Bounds on the pair-binding energy of a Möbius ladder with 6 rungs in the attractive Hubbard model

The 12 sites have one orbital each, and the 18 bonds are 1–2–…–12, 1–7, 1–12, 2–8, 3–9, 4–10, 5–11 and 6–12. The Hamiltonian is H = −t Σ hᵢⱼ + U Σ nᵢ↑nᵢ↓, where hᵢⱼ = Σσ (c†ᵢσ cⱼσ + h.c.) hops along a bond. Here t = −1 and U = −1, so energies are in units of |t|.

E(N) is the lowest energy of this finite lattice model with N electrons and any spin. We bound Δ = E(10) + E(8) − 2E(9).

Bounds are rounded outwards (lower ones down, upper ones up). Differences and percentages come from the printed numbers.

The one-electron levels are −2.732 (twice), −1 (three times), 0 (twice), 0.732 (twice), 2 (twice) and 3, so nine free electrons leave an open shell, with five in the three orbitals at −1.

energy | N = 8 | N = 9 | N = 10 | second difference
free electrons | −14.928 | −15.928 | −16.928 | 0.000
least interaction energy | −4 | −4 | −5 | −1
best determinant found (upper bounds) | −16.384 | −17.602 | −19.011 | −0.191
Lanczos vector (upper bounds) | −16.593 | −17.749 | −19.183 | −0.278

The Lanczos vectors have spins 0, 1/2 and 0. To prove Δ < 0, a lower bound on E(9) must exceed the mean of its neighbours' upper bounds, −17.888. For each N we minimize ⟨H⟩ over moments for which ⟨A†B⟩ is a positive semidefinite matrix and ⟨A†(Σnᵢ − N)⟩ = 0, averaging over the 24 permutations of the sites that preserve H, and verify the dual solution in interval arithmetic. For N = 9 every multiplet has a member with total Sᶻ = ½, so that is fixed too. Rung 0 draws A and B from 1, cᵢσ, nᵢ, nᵢ↑nᵢ↓, cᵢ↑cᵢ↓ and the spins Sᵢ, and each later rung adds a family, all together with adjoints, spin-rotated images and i ↔ j.

rung | added | most moments | seconds | E(8) ≥ | E(9) ≥ | E(10) ≥ | Δ ≥ | Δ ≤
0 | – | 63 | 0.2 | −18.929 | −19.929 | −21.929 | −5.360 | 4.082
1 | nᵢ↓cᵢ↑ on the 12 sites | 87 | 0.2 | −17.056 | −18.165 | −19.392 | −0.950 | 0.554
2 | c†ⱼ↓cᵢ↑cᵢ↓ on the 18 bonds | 210 | 0.7 | −17.048 | −18.147 | −19.380 | −0.930 | 0.518
3 | nᵢcⱼ↑ on the 18 bonds | 411 | 1.7 | −16.842 | −17.995 | −19.305 | −0.649 | 0.214
4 | c†ᵢσ cⱼσ′ and cᵢσ cⱼσ′ on the 18 bonds | 605 | 5.4 | −16.842 | −17.992 | −19.305 | −0.649 | 0.208
5 | c†ₖ↓cᵢ↑cᵢ↓ on the 24 pairs i, k two bonds apart | 984 | 8.4 | −16.821 | −17.952 | −19.286 | −0.609 | 0.128
6 | nᵢcₖ↑ on the 24 pairs i, k two bonds apart | 1395 | 22 | −16.780 | −17.905 | −19.258 | −0.540 | 0.034
7 | Sᶻᵢcⱼ↑ + S⁻ᵢcⱼ↓ on the 18 bonds | 1872 | 46 | −16.755 | −17.881 | −19.240 | −0.497 | −0.014

Rung 7 is the first to prove Δ < 0, so no chemical potential makes N = 9 the ground state. Moving one electron between two separate copies that hold 9 each lowers their total energy by 0.014 to 0.497. The last brackets on the three energies are 0.162, 0.132 and 0.057 wide, which makes that on Δ 0.483 wide, or 174% of the trial states' |Δ|.

Rung 7 gives these bounds when it is told less about the sector. With only the mean number fixed, it admits an equal mixture of 8 and 10 electrons, so no list of operators could prove Δ < 0.

rung 7 with | E(8) ≥ | E(9) ≥ | E(10) ≥ | Δ ≥ | Δ ≤
no condition on Sᶻ | −16.755 | −18.047 | −19.240 | −0.497 | 0.318
only ⟨Σnᵢ⟩ = N | −16.757 | −18.048 | −19.240 | −0.499 | 0.320

These are some of the last rung's uncertified moments, with the symmetry-averaged trial states' in brackets.

moment | N = 8 | N = 9 | N = 10
⟨n₁⟩ | 0.667 (0.667) | 0.750 (0.750) | 0.833 (0.833)
Σ⟨nᵢ↑nᵢ↓⟩ | 1.966 (1.833) | 2.203 (1.978) | 2.538 (2.432)

Around other electron numbers, rung 7 gives:

N | E(N) ≥ | E(N) ≤ | Δ ≥ | trial Δ | Δ ≤
5 | −12.527 | −12.499 | – | – | –
6 | −14.096 | −13.971 | 0.076 | 0.303 | 0.553
7 | −15.339 | −15.140 | −0.571 | −0.284 | 0.114
8 | −16.755 | −16.593 | −0.034 | 0.297 | 0.621
9 | −17.881 | −17.749 | −0.497 | −0.278 | −0.014
10 | −19.240 | −19.183 | 0.776 | 1.017 | 1.131
11 | −19.709 | −19.600 | −0.399 | −0.204 | 0.014
12 | −20.359 | −20.221 | 0.025 | 0.232 | 0.508
13 | −20.708 | −20.610 | – | – | –